Onsager's lower bound for Po¹⁵⁺

The polonium ion Po¹⁵⁺ has 69 electrons and a fixed nucleus, with H = Σᵢ(−½∇ᵢ² − 84/rᵢ) + W (continuum, nonrelativistic, atomic units), where W sums 1/rᵢⱼ over 2346 pairs. Bound its lowest energy E by replacing W with a one-electron potential.

Bounds are rounded outwards (lower ones down, upper ones up). Gaps and percentages come from the printed numbers.

The Hartree–Fock determinant [Xe] 4f¹⁴ 5d ²D gives E ≤ −20605. Its repulsion, 7044, is a spherical Hartree energy of 7407 less X = 363 for exchange and self-interaction. Dropping W leaves hydrogenic shells with 2, 8, 18, 32 and 9 electrons, so E ≥ −84²(2/2 + 8/8 + 18/18 + 32/32 + 9/50) ≥ −29495.

Smear each electron into a unit cloud ∝ exp(−|x − xᵢ|²/s²). By Newton's theorem two clouds repel by at most 1/rᵢⱼ, and the 69 clouds minus any screening charge σ have positive Coulomb energy, a square that we drop. If σ is a sum of Gaussians with charges q and radii a,

W ≥ Σᵢu(rᵢ) − D,  u(r) = Σq erf(r/√(a² + s²))/r − 1/(√(2π)s),  D = ΣΣqq′/√(π(a² + a′²)).

The electrons are now independent, so E is at least the sum of the 69 lowest levels of −½∇² − 84/r + u, less D. One Gaussian, with q = 55.9, a = 0.2 and s = 0.056, makes u = 55.9 erf(r/√0.043136)/r − 1/(0.056√(2π)) and D = 55.9²/(0.2√(2π)) ≤ 6233.10. Sturm counts bound the levels from below, per electron: 1s² −3232.42, 2s² −598.70, 2p⁶ −595.03, 3s² −153.31, 3p⁶ −147.28, 3d¹⁰ −134.08, 4s² −57.69, 4p⁶ −54.02, 4d¹⁰ −46.27, 5s² −34.18, 4f¹⁴ −33.99, 5p⁶ −32.61, 5d −29.45, so E ≥ −15435.05 − 6233.10 ≥ −21669.

Mean radii run from 0.018 to 0.97, so let each electron take, at each r, the allowed s that makes u largest. Each row refits the parameters (the first four rows start from the later ones), and its gap is measured from −20605.

Gaussians in σ | total charge | allowed widths | E ≥ | gap | gap/X | seconds
1 | 55.9 | 0.056 | −21669 | 1064 | 2.93 | 0.9
4 | 69 | 0.045 | −21300 | 695 | 1.91 | 1
4 | 69.1 | 0.027, 0.088 | −21072 | 467 | 1.29 | 1
5 | 69.06 | 0.021, 0.047, 0.12 | −21014 | 409 | 1.13 | 1
1 | 53.9 | all | −21471 | 866 | 2.39 | 0.5
2 | 65.5 | all | −21003 | 398 | 1.10 | 0.7
3 | 67.3 | all | −20962 | 357 | 0.983 | 2
4 | 68.8 | all | −20957 | 352 | 0.970 | 3
5 | 69 | all | −20955 | 350 | 0.964 | 3

Of the first row's gap, more Gaussians alone remove 35%, free widths alone 19%, and both 67%.

With the single width 0.045, (q, a) = (6, 0.055), (16.2, 0.12), (32, 0.32), (14.8, 0.68) gives D ≤ 6998.20 and, per electron, the lower bounds 1s² −3166.62, 2s² −558.88, 2p⁶ −548.65, 3s² −145.88, 3p⁶ −138.05, 3d¹⁰ −120.34, 4s² −46.60, 4p⁶ −42.84, 4d¹⁰ −35.15, 4f¹⁴ −24.35, 5s² −22.72, 5p⁶ −21.30, 5d −18.70, so E ≥ −14300.94 − 6998.20 ≥ −21300.

The last row's (q, a) = (1.5, 0.017), (5.4, 0.046), (15.4, 0.12), (33.3, 0.32), (13.4, 0.72) gives D ≤ 7307.06 (the unrounded sum of self-energies near 52.8, 253, 788, 1382, 99.5 and cross terms near 186, 215, 176, 31.5, 730, 628, 113, 1693, 319, 639). At a few radii, with one term for each Gaussian and the smeared electron's self-energy last, adding the terms as rounded:

r | best s | u(r) | screened charge 84 − ru
0.01 | 0.012 | 75 + 126 + 144 + 117 + 21 − 33 = 450 | 79.5
0.03 | 0.018 | 46 + 110 + 140 + 117 + 21 − 22 = 412 | 71.6
0.1 | 0.038 | 15.0 + 53.0 + 113.8 + 113.0 + 20.8 − 10.5 = 305.1 | 53.5
0.3 | 0.088 | 5.0 + 18.0 + 51.1 + 88.7 + 19.7 − 4.5 = 178.0 | 30.6
1 | 0.34 | 1.50 + 5.40 + 15.40 + 33.22 + 12.39 − 1.17 = 66.74 | 17.3

Its lowest levels, beside those of the bare nucleus:

subshell | electrons | −84²/2n² | level ≥ | running sum
1s | 2 | −3528 | −3092.86 | −6185.72
2s | 2 | −882 | −538.93 | −7263.58
2p | 6 | −882 | −521.70 | −10393.78
3s | 2 | −392 | −140.39 | −10674.56
3p | 6 | −392 | −131.81 | −11465.42
3d | 10 | −392 | −115.37 | −12619.12
4s | 2 | −221 | −41.67 | −12702.46
4p | 6 | −221 | −37.76 | −12929.02
4d | 10 | −221 | −30.38 | −13232.82
4f | 14 | −221 | −20.20 | −13515.62
5s | 2 | −141 | −16.13 | −13547.88
5p | 6 | −141 | −14.59 | −13635.42
5d | 1 | −141 | −11.85 | −13647.27

So E ≥ −13647.27 − 7307.06 ≥ −20955, and the gap of 350 is 1.7% of the upper bound's size and 5.0% of the repulsion. Deleting each Gaussian in turn, without refitting, costs 55, 331, 1125, 1692 and 107.

Evaluating each step in the determinant splits the gap (uncertified):

source | first row | last row
smearing | 443 | 152
square: clouds about their spherical mean | 264 | 194
square: that mean minus σ | 288 | 1
the rest: orbital relaxation, mesh and rounding | 69 | 3

The hole energy, u minus the potential of σ, stands in for exchange. Per electron:

orbital | ⟨r⟩ | s there | exchange | hole energy | ratio
1s | 0.018 | 0.014 | −29.5 | −44.6 | 1.5
2s | 0.076 | 0.031 | −12.2 | −21.2 | 1.7
2p | 0.064 | 0.028 | −12.2 | −23.6 | 1.9
3s | 0.19 | 0.060 | −6.22 | −11.3 | 1.8
3p | 0.18 | 0.058 | −6.09 | −11.9 | 2.0
3d | 0.16 | 0.053 | −5.92 | −12.5 | 2.1
4s | 0.41 | 0.12 | −3.32 | −5.99 | 1.8
4p | 0.41 | 0.12 | −3.17 | −6.03 | 1.9
4d | 0.41 | 0.12 | −2.87 | −5.95 | 2.1
4f | 0.41 | 0.12 | −2.44 | −5.69 | 2.3
5s | 0.85 | 0.28 | −1.23 | −2.62 | 2.1
5p | 0.89 | 0.29 | −1.05 | −2.52 | 2.4
5d | 0.97 | 0.33 | −0.927 | −2.26 | 2.4

Summed over the determinant's electrons, hole energies overshoot exchange by 30, 86, 111, 99 and 13 in shells n = 1, 2, 3, 4 and 5. The gap is 31 times the 5d orbital's binding energy, 11.2, far too coarse for ionization energies.